Temple and Schur bounds for Cu₃Fe as a three-armed star

Site 1 is Fe³⁺ (s = 5/2); sites 2, 3, 4 are Cu²⁺ (s = 1/2). H = Σ J Sᵢ·Sⱼ over 3 bonds (model values, cm⁻¹):
J = 40 on 1–2
J = 36 on 1–4
J = 35 on 1–3
Bound E(S), the lowest energy of total spin S, and find the ground state's spin.

Bounds are rounded outwards (lower ones down, upper ones up), and the squared elements w and the terms of Schur's sum are rounded up. Errors and differences come from the printed numbers.

With S(…) summing spins, H is H₀ = 36 S₁·S(2,3,4) plus V = 4 S₁·S₂ − S₁·S₃. If S(2,4) and S(2,3,4) have spins a and b, H₀ has Kambe's levels ε = −18 b(b+1) + 18 S(S+1) − 157.5. Piece by piece,
  4 S₁·S₂ ≥ −4×(1/2)×(5/2 + 1) = −7
  −S₁·S₃ ≥ −(5/2)×(1/2) = −1.25
So V ≥ −7 − 1.25 = −8.25.

By Weyl, a sector's nth level is at least its nth ε − 8.25; ρ is this bound for n = 2. Its first Kambe state has ⟨H⟩ = η ≥ E, where each bond of V adds J × projection factors × the dot product of the groups it joins. V's squared elements w to other states follow from 6j symbols, and only nonzero ones are listed. Temple gives E ≥ η − Σw/(ρ − η) if η < ρ. The Schur complement gives E ≥ L if L < ρ and Σ w/(ε − 8.25 − L) ≤ η − L.

S = 2, 3 multiplets: (a, b) = (1, 3/2) at ε = −117, (0, 1/2) at −63, (1, 1/2) at −63.
  η = −117 + 4×(1/3)×(−13/4) − 1×(1/3)×(−13/4) = −120.25, and ρ = −71.25.
  To (0, 1/2) at −63: w = 4²×7/6 < 18.67
  To (1, 1/2) at −63: w = (4 + 2×1)²×7/18 = 14
  Temple: E ≥ −120.25 − 32.67/49 ≥ −120.917.
  Schur: L = −120.908 works, as 18.67/49.658 + 14/49.658 ≤ 0.376 + 0.282 = 0.658 ≤ 0.658.

S = 1, 1 multiplet: (a, b) = (1, 3/2) at ε = −189.
  η = −189 + 4×(1/3)×(−21/4) − 1×(1/3)×(−21/4) = −194.25, which is E.

Diagonalization certifies −120.7911 ≤ E(2) ≤ −120.7910. Errors from that upper end, relative to η − E ≈ −120.25 + 120.791 = 0.541, with Schur and Ritz keeping the lowest Kambe states exactly:
  Weyl: ≥ −125.25 (824%)
  Temple: ≥ −120.917 (23%)
  1 state: ≥ −120.908 (22%), ≤ −120.25 (100%)
Second-order perturbation theory, −120.25 − 18.67/54 − 14/54 ≈ −120.855, is too low by 12% of η − E.

For other spins Weyl gives E(3) ≥ −17.25 from (1, 3/2), E(4) ≥ 126.75 from (1, 3/2). So S = 1 is lowest, by between −120.7911 + 194.25 = 73.4589 and −120.791 + 194.25 = 73.459 cm⁻¹.